Dipole sum rules for the m = 1 state of planar hydrogen with flux 1/6, and the bounds that they give

In atomic units and the continuum, H = −½∇² − 1/r in the plane, with an Aharonov–Bohm flux at the origin that shifts each angular momentum m to m + 1/6 (with solutions regular there), and ψ is its nodeless state with m = 1, of energy E = −9/50. The operator W = x + iy raises its angular momentum by 1. Let w be the weights of the normalized Wψ on the levels of H, continuum included, and ω their energies above E, in units of 2|E|. From the sums t_k = Σw/ωᵏ, bound J = Σwω/(ω² + ν²), this channel's part of the response at the imaginary frequency iν with ν = 1; and the weight C in the continuum. Bounds are rounded outwards. Widths are taken from the printed bounds; other table entries, intermediate steps and diagnostics use unrounded values.

With s = 3r/5, the reduced radial function of Wψ is g = s^(8/3) e⁻ˢ, with the moments ⟨s⁻²⟩ = 9/52, ⟨s⁻¹⟩ = 3/8, ⟨s⟩ = 19/6, ⟨s²⟩ = 209/18 and ⟨s³⟩ = 5225/108. In its channel, K = (H − E)/(2|E|) acts as K sʲg = [(j + 1)sʲ⁻¹ − ½j(j + 13/3)sʲ⁻²]g. Its lowest levels are ω₁ = ½(1 − (5/8)²) = 39/128 and ω₂ = ½(1 − (5/11)²) = 48/121, and the continuum starts at ½. Since Kg = g/s, t₋₁ = 3/8 and t₋₂ = 9/52.

Inverse powers stay polynomial (Dalgarno–Lewis). Matching from the top power down gives K⁻¹g = (4/3 + s/2)g, K⁻²g = (86/27 + 43s/36 + s²/6)g and K⁻³g = (4325/486 + 4325s/1296 + 119s²/216 + s³/24)g. So t₁ = 4/3 + 19/12 = 35/12, t₂ = ‖K⁻¹g‖²/‖g‖² = 16/9 + 38/9 + 209/72 = 641/72, and likewise t₃ = 3011/108, t₄ = 76609/864 and t₅ = 26573297/93312. All sums to t₁₈ take 30 ms in exact arithmetic. They are moments in u = 1/ω, which lies between 0 and 128/39. Gauss's rule with k free nodes matches 2k moments, and Radau's, with one more node fixed, matches 2k + 1. If a function's next derivative keeps one sign, so does the error of either.

J is the integral of v/(1 + v) over v = u², with weights wω whose moments are t₋₁, t₁, t₃, …; these rules are its Padé approximants. The mean is t₁/t₋₁ = 70/9, and the function is concave, so J ≤ (35/12)/(1 + 70/9) = 105/316 ≈ 0.3323. The odd derivatives are positive, so a node at v = 0 gives a lower bound, with no use of the gap. The other node is t₃/t₁ = 3011/315, so J ≥ (35/12)/(1 + 3011/315) = 3675/13304 ≈ 0.2762. This holds although the power series in ν diverges beyond ω₁ = 39/128.
k | last sum used | Radau | Gauss | width/J
1 | t₃ | 0.276 | 0.333 | 18%
2 | t₇ | 0.306 | 0.319 | 4.2%
3 | t₁₁ | 0.3114 | 0.3139 | 0.80%
4 | t₁₅ | 0.31233 | 0.31284 | 0.16%
The closed-form spectrum gives J = 0.312547 to six digits (uncertified).

The continuum is u ≤ 2. Under the weights w, u has mean 35/12 and variance 641/72 − (35/12)² = 19/48. By Cantelli, C ≤ (19/48)/(19/48 + (11/12)²) = 57/178 ≈ 0.3203. With k = 2, the rule that has a node at 2 puts the rounded weights 0.0262 at 0.7806, 0.2219 at 2.000 and 0.7518 at 3.262. Its weight below 2, without and with that node, encloses C (Chebyshev–Markov–Stieltjes). The width is that node's weight.
k | last sum used | lower | upper | width/C
1 | t₂ | 0 | 0.321 | 277%
2 | t₄ | 0.026 | 0.249 | 192%
3 | t₆ | 0.034 | 0.233 | 172%
4 | t₈ | 0.060 | 0.178 | 102%
5 | t₁₀ | 0.069 | 0.168 | 85%
6 | t₁₂ | 0.070 | 0.168 | 85%
The closed-form spectrum gives C = 0.115879 to six digits (uncertified).